Counting the levels of a sum of two powers

In the continuum in three dimensions, H = −∇² + V(r) (ħ = 1, mass ½), with V(r) = r − 4/r. For E = 8, 6 and 4, limit the number N(ℓ) of levels below E with angular momentum ℓ, and the total Σ(2ℓ + 1)N(ℓ).

Limits and their constants are rounded outwards to the digits shown (lower ones down, upper ones up), before being turned into whole counts. The tables' limits and the percentages come from the printed numbers.

In t = ln r, N(ℓ) counts the levels of −d²/dt² − q below −λ², where λ = ℓ + ½ and q = r²(E − V). At E = 8, q = 4r + 8r² − r³, which peaks at r ≈ 5.6 and vanishes at 8.47. As q ≤ 97.68 ≤ 10.5², only ℓ ≤ 9 can count (Hardy). Each nodal interval needs its own share of ∫q₊^p dt, where q₊ = max(q, 0) (Bargmann for p = 1, otherwise Glaser–Martin–Grosse–Thirring):
∫q₊ dt ≈ 118.30, times 1/2, gives N ≤ 59.15/λ
∫q₊² dt ≈ 7632.8, times 3/16, gives N ≤ 1432/λ³
∫q₊⁴ dt ≈ 4.9905×10⁷, times 945/8192, gives N ≤ 5757000/λ⁷
∫√q₊ dt ≈ 19.671, times 2/π, gives N ≤ 12.53, as V is monotonic (Calogero–Cohn)
Solvable wells in t, with y ∝ r^b, give both limits. Morse's c + A(2y − y²) has ⌈(√A − √(λ² − c))/|b| − ½⌉ levels. A negative count means none. Interval arithmetic proves:
(a) Aimed at ℓ = 0, y = (r/5.6)² allows q ≥ 97(2y − y²), so N ≥ ⌈4.424 − λ/2⌉.
(b) Aimed at ℓ = 0, y = (r/5.6)^(3/2) allows q ≤ 0.06 + 99(2y − y²), so N ≤ ⌈6.134 − 2√(λ² − 0.06)/3⌉.
The table has the three integral limits that depend on λ, which are to be rounded down, and the lettered ones, which are to be rounded up. Then come the range that all the limits prove, Calogero and Cohn's included, and the true N from a validated node count.
ℓ | p=1 | p=2 | p=4 | (a) | (b) | proved | N
0 | 118.3 | 11500 | 737000000 | 4.17 | 5.85 | 5–6 | 6
1 | 39.5 | 425 | 337000 | 3.67 | 5.15 | 4–6 | 5
2 | 23.7 | 91.7 | 9440 | 3.17 | 4.48 | 4–5 | 4
3 | 16.9 | 33.4 | 895 | 2.67 | 3.81 | 3–4 | 4
4 | 13.2 | 15.8 | 155 | 2.17 | 3.14 | 3–4 | 3
5 | 10.8 | 8.61 | 37.9 | 1.67 | 2.48 | 2–3 | 3
6 | 9.10 | 5.22 | 11.8 | 1.17 | 1.81 | 2 | 2
7 | 7.89 | 3.40 | 4.32 | 0.67 | 1.14 | 1–2 | 1
8 | 6.96 | 2.34 | 1.80 | 0.17 | 0.47 | 1 | 1
9 | 6.23 | 1.68 | 0.83 | −0.33 | −0.19 | 0 | 0
The total, 187, is bracketed by 5 + 12 + 20 + 21 + 27 + 22 + 26 + 15 + 17 = 165 and 6 + 18 + 25 + 28 + 36 + 33 + 26 + 30 + 17 = 219. For ℓ ≤ 9, Bargmann alone allows 1127, and all the integrals 515. Numerically, as λ rises from ½, N drops at λ ≈ 0.90, 2.42, 4.05, 5.71, 7.38 and 9.05. These have Σλ ≈ 29.51 and Σλ³ ≈ 1411, which are 50% and 99% of their Lieb–Thirring limits, 59.15 and 1432.

At E = 6, q = 4r + 6r² − r³, which peaks at r ≈ 4.3 and vanishes at 6.61. As q ≤ 48.64 ≤ 7.5², only ℓ ≤ 6 can count. The integrals are about 61.248, 1950.41, 3149800 and 14.607, so N ≤ 30.63/λ, 365.8/λ³, 363400/λ⁷ and 9.30.
(a) Aimed at ℓ = 4, y = (r/4.1)^(3/2) allows q ≥ −22.31 + 70(2y − y²), so N ≥ ⌈5.077 − 2√(λ² + 22.31)/3⌉.
(b) Aimed at ℓ = 0, y = (r/4.3)² allows q ≥ 48(2y − y²), so N ≥ ⌈2.964 − λ/2⌉.
(c) Aimed at ℓ = 0, y = (r/4.3)^(3/2) allows q ≤ 0.11 + 50(2y − y²), so N ≤ ⌈4.215 − 2√(λ² − 0.11)/3⌉.
ℓ | p=1 | p=2 | p=4 | (a) | (b) | (c) | proved | N
0 | 61.3 | 2930 | 46600000 | 1.91 | 2.71 | 3.97 | 3–4 | 4
1 | 20.5 | 109 | 21300 | 1.77 | 2.21 | 3.24 | 3–4 | 3
2 | 12.3 | 23.5 | 596 | 1.51 | 1.71 | 2.57 | 2–3 | 3
3 | 8.76 | 8.54 | 56.5 | 1.15 | 1.21 | 1.90 | 2 | 2
4 | 6.81 | 4.02 | 9.73 | 0.72 | 0.71 | 1.23 | 1–2 | 2
5 | 5.57 | 2.20 | 2.39 | 0.24 | 0.21 | 0.56 | 1 | 1
6 | 4.72 | 1.34 | 0.75 | −0.28 | −0.29 | −0.11 | 0 | 0
The total, 71, is bracketed by 3 + 9 + 10 + 14 + 9 + 11 = 56 and 4 + 12 + 15 + 14 + 18 + 11 = 74.

At E = 4, q = 4r + 4r² − r³, which peaks at r ≈ 3.1 and vanishes at 4.83. As q ≤ 21.05 ≤ 5.5², only ℓ ≤ 4 can count. The integrals are about 28.418, 387.22, 116410 and 10.388, so N ≤ 14.21/λ, 72.61/λ³, 13430/λ⁷ and 6.62.
(a) Aimed at ℓ = 3, y = (r/2.9)^(3/2) allows q ≥ −4.66 + 25(2y − y²), so N ≥ ⌈17/6 − 2√(λ² + 4.66)/3⌉.
(b) Aimed at ℓ = 0, y = (r/2.5)^(3/2) allows q ≥ −0.08 + 16(2y − y²), so N ≥ ⌈13/6 − 2√(λ² + 0.08)/3⌉.
(c) Aimed at ℓ = 0, y = (r/3.1)^(3/2) allows q ≤ 0.21 + 23(2y − y²), so N ≤ ⌈2.698 − 2√(λ² − 0.21)/3⌉.
ℓ | p=1 | p=2 | p=4 | (a) | (b) | (c) | proved | N
0 | 28.5 | 581 | 1720000 | 1.35 | 1.78 | 2.57 | 2–3 | 3
1 | 9.48 | 21.6 | 787 | 1.08 | 1.14 | 1.75 | 2 | 2
2 | 5.69 | 4.65 | 22.1 | 0.63 | 0.48 | 1.06 | 1–2 | 1
3 | 4.06 | 1.70 | 2.09 | 0.09 | −0.18 | 0.39 | 1 | 1
4 | 3.16 | 0.80 | 0.36 | −0.50 | −0.84 | −0.28 | 0 | 0
The total, 21, is bracketed by 2 + 6 + 5 + 7 = 20 and 3 + 6 + 10 + 7 = 26.